The mixture A₄B₂C in a one-dimensional trap, with Gaussian forces

Four bosons A of mass 1, two bosons B of mass 6 and one particle C of mass 1 move in ℝ, each with p²/2m + ½mx² (ħ = ω = 1). A pair at distance r has V = 0.5 exp(−r²) for AA, V = 0.5 exp(−r²) for AB, V = 0.5 exp(−r²) for AC, V = exp(−r²) for BB and V = −2 exp(−r²) for BC. E is the ground-state energy.

Bounds, including those on the pairs' levels, are rounded outwards (lower ones down, upper ones up). The gap and percentages come from the printed numbers.

The total mass is 4 + 12 + 1 = 17. Post's identity makes H − 1/2 a sum of pair terms ½wp² + ½kr² + V, with k = mm′/17 and w = (m + m′)²/(17mm′). Bazley's projection certifies their levels.
pair | number | k | w | √(wk) | first order | level ≥
AA | 6 | 1/17 | 4/17 | 0.1176 | 0.0588 + 0.2887 | 0.2306
AB | 8 | 6/17 | 49/102 | 0.4118 | 0.2059 + 0.3397 | 0.5177
AC | 4 | 1/17 | 4/17 | 0.1176 | 0.0588 + 0.2887 | 0.2306
BB | 1 | 36/17 | 4/17 | 0.70588 | 0.3529 + 0.8660 | 1.1972
BC | 2 | 6/17 | 49/102 | 0.4118 | 0.2059 − 1.3587 | −1.3577
So E ≥ 0.5 + 6 × 0.2306 + 8 × 0.5177 + 4 × 0.2306 + 1.1972 − 2 × 1.3577 = 5.4294.

The internal kinetic energy of A₄ and B₂ can be reshared, since any normalized mix of pᵢ − P/N, pⱼ − P′/N′ and two species' relative momentum is conjugate to r, with P and P′ their total momenta. A share s from N bosons of total mass M gives like pairs w = 4s/M, and n unlike pairs √w = Σ√(s(N − 1)²/Mn) + √((M + M′)²/17MM′n). A gives 0.43 (was 4/17) to AA, 0.43 (was 12/17) to AB and 0.14 (was 1/17) to AC; B gives 0.11 (was 4/17) to AB, 0.36 (was 12/17) to BB and 0.53 (was 1/17) to BC (0.73 s to optimize).
pair | w, rounded down | √(wk) | first order | level ≥
AA | 0.43 × 1 ≥ 0.43000 | 0.1590 | 0.0795 + 0.2598 | 0.2561
AB | [√(0.43 × 9/32) + √(0.11 × 1/96) + √(2/51)]² ≥ 0.33598 | 0.3444 | 0.1722 + 0.3557 | 0.4962
AC | [√(0.14 × 9/16) + √(25/272)]² ≥ 0.34081 | 0.1416 | 0.0708 + 0.2709 | 0.2462
BB | 0.36 × 1/3 ≥ 0.12000 | 0.5041 | 0.2521 + 0.8987 | 1.1303
BC | [√(0.53 × 1/24) + √(169/408)]² ≥ 0.62758 | 0.4706 | 0.2353 − 1.3093 | −1.2784
Now E ≥ 0.5 + 6 × 0.2561 + 8 × 0.4962 + 4 × 0.2462 + 1.1303 − 2 × 1.2784 = 5.5645.

From above take exp(−½Σar²), with a = −0.0028 for AA, 0.23 for AB, −0.0016 for AC, 1.7 for BB and 1 for BC. A pair has ⟨r²⟩ = (1/2)R and ⟨exp(−r²)⟩ = (1 + R)^(−1/2), where R is its resistance in a network of conductances a. Modes within A have stiffness −4 × 0.0028 + 2 × 0.23 − 1 × 0.0016 = 0.4472 and within B have stiffness 4 × 0.23 + 2 × 1.7 + 1 × 1 = 5.32. Energies are rounded up.
pair | R | (1/4)a(1/m + 1/m′) | (1/4)kR | ⟨V⟩ | all such pairs
AA | 2/0.4472 ≈ 4.472 | −0.0014 | 0.0658 | 0.2138 | 1.6692
AB | (3/4)/0.4472 + (1/2)/5.32 + 1/1.834 ≈ 2.316 | 0.0671 | 0.2044 | 0.2746 | 4.3688
AC | (3/4)/0.4472 + 1/0.9519 ≈ 2.728 | −0.0008 | 0.0402 | 0.2590 | 1.1936
BB | 2/5.32 ≈ 0.3759 | 0.1417 | 0.1991 | 0.8526 | 1.1934
BC | (1/2)/5.32 + 1/1.9936 ≈ 0.5956 | 0.2917 | 0.0526 | −1.5833 | −2.4780
With the centre of mass, E ≤ 6.4470.

So 5.5645 ≤ E ≤ 6.4470. The gap 0.8825 is 10% of the trial state's Σ|⟨V⟩| = 8.53, and resharing closed 13% of Post's. Gaussians of the unrounded widths overshoot the reshared levels by totals of 0.2852 for AA, 0.1525 for AB, 0.3369 for AC, 0.0012 for BB and 0.0223 for BC, leaving 0.0844 for the trial state's extra kinetic energy and rounding. Repulsion wins, as E is above the free 3.5.

Changing only AB gives:
V for AB | A's share to AB | Post | reshared | upper
−0.5 exp(−r²) | 0.712 | 0.063 | 0.137 | 1.572
0.25 exp(−r²) | 0.52 | 4.243 | 4.346 | 5.315
exp(−r²) | 0.52 | 7.328 | 7.436 | 8.555